Free energy of a mixed-spin Heisenberg cluster of five sites

Quantum spins a, c, d, e of size 1 and b of size 1/2 have H = ΣJ S·S′ = a·b + b·c + b·d + b·e + 3 (a·e + c·d + d·e). With ħ and Boltzmann's constant 1, bound F = −T ln Z at T = 4.

Bounds are rounded outwards (lower ones down, upper ones up), and the gaps between them come from the printed numbers.

There are 3⁴ × 2 = 162 states. With X = S(S + 1) = 2 and 3/4, the means mₙ of Hⁿ over them are m₁ = 0, m₂ = ΣJ²XX′/3 = (4×(3/4)×2 + 3×9×2²)/3 = 38 and, with three triangles, abe, bcd and bde, m₃ = (2/3)ΣΠ(JX) − ΣJ³XX′/6 = (2/3)(3×9) − 330/6 = −37. Exact integer traces give the next ones as 6841/2, −37565/4, 10009213/24, −32260767/16.

Adding angular momenta, b·(a + c + d + e) ≥ −5/2, 3 e·(a + d) ≥ −9 and 3 c·d ≥ −6, so H ≥ −35/2. Parallel spins give the ceiling 11.

Z/162 is the mean over the spectrum of φ(x) = exp(−(1/4)x), whose derivatives alternate in sign. A Gauss, Radau or Lobatto rule replaces the spectrum by a few weighted nodes with the same first K moments. It fixes none, one or both of those two ends as nodes, and the others are the roots of an orthogonal polynomial. By Hermite's remainder it overestimates Z if it has a node at −35/2, and otherwise underestimates it.
K = 2: Radau gives (152/1377) φ(−35/2) + 0.8896 φ(76/35) ≈ 8.769 + 0.517, so F ≥ −29.265.
   Radau gives (121/159) φ(−38/11) + (38/159) φ(11) ≈ 1.8049 + 0.0153, so F ≤ −22.746.
K = 3: Lobatto gives 0.050104 φ(−35/2) + 0.7745 φ(−140/103) + 0.1754 φ(11) ≈ 3.9803 + 1.0879 + 0.0112, so F ≥ −26.852.
   Gauss, from the roots of 38x² + 37x − 1444, gives 0.46063 φ(−6.6705) + 0.53937 φ(5.6968) ≈ 2.441 + 0.130, so F ≤ −24.127.
K = 4: Radau, from the roots of 19092x² − 49327x − 578020, gives 0.024050 φ(−35/2) + 0.56228 φ(−4.360) + 0.41367 φ(6.944) ≈ 1.911 + 1.672 + 0.073, so F ≥ −25.536.
   Radau, from the roots of 7122x² + 49625x − 123160, gives 0.27476 φ(−8.9089) + 0.6104 φ(1.941) + 0.1148 φ(11) ≈ 2.5482 + 0.3757 + 0.0073, so F ≤ −24.652.
K = 5: Lobatto, from the roots of x² + 3.7262x − 21.699, gives 0.011952 φ(−35/2) + 0.36597 φ(−6.8801) + 0.5246 φ(3.154) + 0.09751 φ(11) ≈ 0.9495 + 2.0438 + 0.2384 + 0.0062, so F ≥ −25.051.
   Gauss, from the roots of x³ + 2.39878x² − 87.6775x − 54.1535, gives 0.177608 φ(−10.3584) + 0.5673 φ(−0.6101) + 0.2551 φ(8.570) ≈ 2.3665 + 0.6608 + 0.0299, so F ≤ −24.820.
K = 6: Radau, from the roots of x³ − 1.57923x² − 77.3997x + 66.2825, gives 0.00694853 φ(−35/2) + 0.25726 φ(−8.4756) + 0.535106 φ(0.84956) + 0.200689 φ(9.2052) ≈ 0.552 + 2.141 + 0.433 + 0.020, so F ≥ −24.935.
   Radau, from the roots of x³ + 10.1418x² − 33.7252x − 188.053, gives 0.1077399 φ(−11.6511) + 0.4353545 φ(−3.33313) + 0.3767027 φ(4.84241) + 0.08020288 φ(11) ≈ 1.9833 + 1.0017 + 0.1123 + 0.0051, so F ≤ −24.879.

Twenty traces took <0.01 s. Gaps are relative to −T ln 162 − F, which is 4.54 at the last row's midpoint.
K | F ≥ | F ≤ | gap
6 | −24.935 | −24.879 | 1.2%
7 | −24.8990 | −24.8891 | 0.22%
8 | −24.8938 | −24.8919 | 0.042%
9 | −24.89246 | −24.89222 | 0.0053%
10 | −24.892321 | −24.892286 | 0.00077%
11 | −24.8922964 | −24.8922925 | 8.6×10⁻⁵%
For the lower bound at K = 6, the bond-by-bond floor −22 gives −24.976, and the floor −13.94 from a certified diagonalization gives −24.907.

The susceptibility has χT = tr M²e^(−H/T)/Z, with M = ΣSᶻ. The same rules bound that trace, on the spectrum weighted by M², and it is divided by the opposite bound on Z. The mean of M² over all states is ΣX/3 = 35/12, that of M²H is (2/9)ΣJXX′ = 28/3, and higher powers of H give 781/6, 9709/12, 831109/72, 11957159/144. With K = 12:
T | F ≥ | F ≤ | χT ≥ | χT ≤
16 | −82.604 | −82.603 | 2.376 | 2.377
8 | −43.094 | −43.093 | 1.932 | 1.933
4 | −24.893 | −24.892 | 1.318 | 1.319
2 | −17.689 | −17.688 | 0.747 | 0.748
1 | −15.33 | −15.26 | 0.38 | 0.47